Freezing one spin at a time: a lower bound for a 12-site piece of the triangular lattice in the attractive Hubbard model

The sites, with one orbital each, lie on a triangular grid:

 1   2   3
   4   5   6
 7   8   9  10
  11  12

The 23 nearest-neighbour bonds are 1–2–3, 4–5–6, 7–8–9–10, 11–12, 1–4, 2–4, 2–5, 3–5, 3–6, 4–7, 4–8, 5–8, 5–9, 6–9, 6–10, 7–11, 8–11, 8–12 and 9–12. The Hamiltonian is H = −t Σ hᵢⱼ + U Σ nᵢ↑nᵢ↓, where hᵢⱼ = Σσ (c†ᵢσ cⱼσ + h.c.) hops along a bond. Here t = 1 and U = −2, so energies are in units of t.

We bound E₀, the lowest energy of this finite lattice model with 10 electrons, from below using only 12×12 matrices.

Bounds are rounded outwards (lower ones down, upper ones up), unless marked “about”. Gaps and percentages come from the printed numbers.

The one-electron levels are −4.291, −2.388, −2.170, −0.509, −0.311, −0.020, 1, 1.270, 1.481, 1.585, 2.088 and 2.266, so 10 free electrons close a shell below a gap of 0.291. Minimizing the one-body part and the interaction separately gives about −29.34. From above, the best determinant found gives −23.766 and a Lanczos vector of spin 0 over 627,264 determinants gives E₀ ≤ −24.349, a correlation energy of 0.583.

Every multiplet has a state with five electrons of each spin. Write H = H↑ + H↓, where H↑ has the up spins' one-body terms and half of the interaction. The down electrons don't move in H↑ (a Falicov–Kimball model), so its minimum is found by freezing them on five sites, lowering those by 1, and filling the lowest five levels. H↓ has the same minimum. There are 792 patterns, in 416 symmetry classes, and all were bounded in interval arithmetic in 0.02 s. These are the lowest eight and the highest two. A bond is cut if just one of its ends holds a frozen electron.

frozen on | equivalent patterns | bonds cut | moving electrons there | energy ≥
{1, 3, 7, 10, 12} | 1 | 13 | 3.10 | −12.4892
{1, 5, 7, 10, 12} | 1 | 16 | 3.19 | −12.4774
{1, 3, 7, 9, 12} | 2 | 14 | 3.06 | −12.4323
{1, 2, 7, 10, 12} | 2 | 12 | 3.03 | −12.4112
{1, 4, 7, 10, 12} | 2 | 11 | 2.99 | −12.4052
{3, 4, 7, 9, 12} | 1 | 15 | 3.04 | −12.4039
{1, 3, 6, 7, 12} | 2 | 13 | 3.01 | −12.3851
{1, 3, 7, 9, 10} | 2 | 13 | 3.02 | −12.3794
{2, 4, 5, 6, 8} | 2 | 13 | 2.57 | −11.7966
{2, 3, 5, 6, 8} | 1 | 11 | 2.70 | −11.7834

With {1, 3, 7, 10, 12} frozen, the filled levels are −4.523, −2.855, −2.596, −1.332 and −1.183, and the next is −0.411. Before rounding, the filled levels add up to the table's first energy, so E₀ ≥ 2×(−12.4892) = −24.9784. That closes 87% of the distance from −29.34 to the upper bound and leaves 108% of the correlation energy.

Nothing yet makes the frozen and the moving electrons share one density, as the two spins do at Sᶻ = 0 in any multiplet. Adding Σ wᵢ(nᵢ↑ − nᵢ↓) to H↑ and subtracting it from H↓ leaves H unchanged, and keeps the halves mirror images. A moving electron now pays wᵢ and a frozen one −wᵢ. The table gives mean densities per spin and site for the pattern above, each rounded on its own, and tuned values of w, with w₁ = 0.

equivalent sites | frozen | moving | trial state | w
1, 10 | 1 | 0.63 | 0.50 | 0
2, 6 | 0 | 0.28 | 0.35 | 0.14
3 | 1 | 0.55 | 0.50 | 0
4, 9 | 0 | 0.30 | 0.39 | 0.1
5 | 0 | 0.26 | 0.30 | 0.09
7, 12 | 1 | 0.64 | 0.58 | −0.02
8 | 0 | 0.27 | 0.30 | 0.2
11 | 0 | 0.21 | 0.27 | 0.14

lowest patterns now | bonds cut | filled levels' sum ≥ | Σw over the pattern | energy ≥
{1, 5, 7, 10, 12} | 16 | −12.2484 | 0.05 | −12.2984
{1, 3, 4, 9, 11} | 16 | −11.9579 | 0.34 | −12.2979
{1, 7, 8, 10, 12} | 12 | −12.1345 | 0.16 | −12.2945
{2, 3, 6, 7, 12} | 13 | −12.0536 | 0.24 | −12.2936
{2, 4, 6, 9, 11} | 17 | −11.6735 | 0.62 | −12.2935
{3, 4, 7, 9, 12} | 15 | −12.1322 | 0.16 | −12.2922

So E₀ ≥ 2×(−12.2984) = −24.5968, and the gap shrinks by 61%, to 43% of the correlation energy. For other U and electron numbers N the same steps give:

U | N | a lowest pattern at w = 0 | bonds cut | E₀ ≥ | with tuned w | E₀ ≤ (determinant)
−4 | 10 | {1, 5, 7, 10, 12} | 16 | −31.842 | −31.321 | −29.158
0.5 | 10 | {2, 5, 6, 8, 11} | 15 | −18.533 | −18.342 | −18.262
2 | 10 | {2, 5, 6, 8, 11} | 15 | −16.433 | −16.150 | −15.091
4 | 10 | {1, 5, 8, 10, 11} | 15 | −14.355 | −14.150 | −11.731
8 | 10 | {1, 5, 8, 10, 11} | 15 | −11.920 | −11.761 | −8.343
16 | 10 | {1, 2, 6, 7, 12} | 14 | −9.942 | −9.693 | −5.965
−2 | 4 | {5, 8} | 10 | −14.687 | −14.477 | −14.190
−2 | 6 | {2, 6, 8} | 14 | −19.931 | −19.650 | −19.294
−2 | 8 | {3, 4, 9, 11} | 16 | −22.654 | −22.509 | −21.588
−2 | 12 | {1, 3, 5, 7, 10, 12} | 17 | −26.836 | −26.387 | −25.591
−2 | 14 | {1, 2, 3, 6, 7, 10, 12} | 13 | −27.209 | −26.907 | −26.110
−2 | 16 | {1, 2, 3, 5, 7, 10, 11, 12} | 14 | −27.414 | −26.957 | −26.272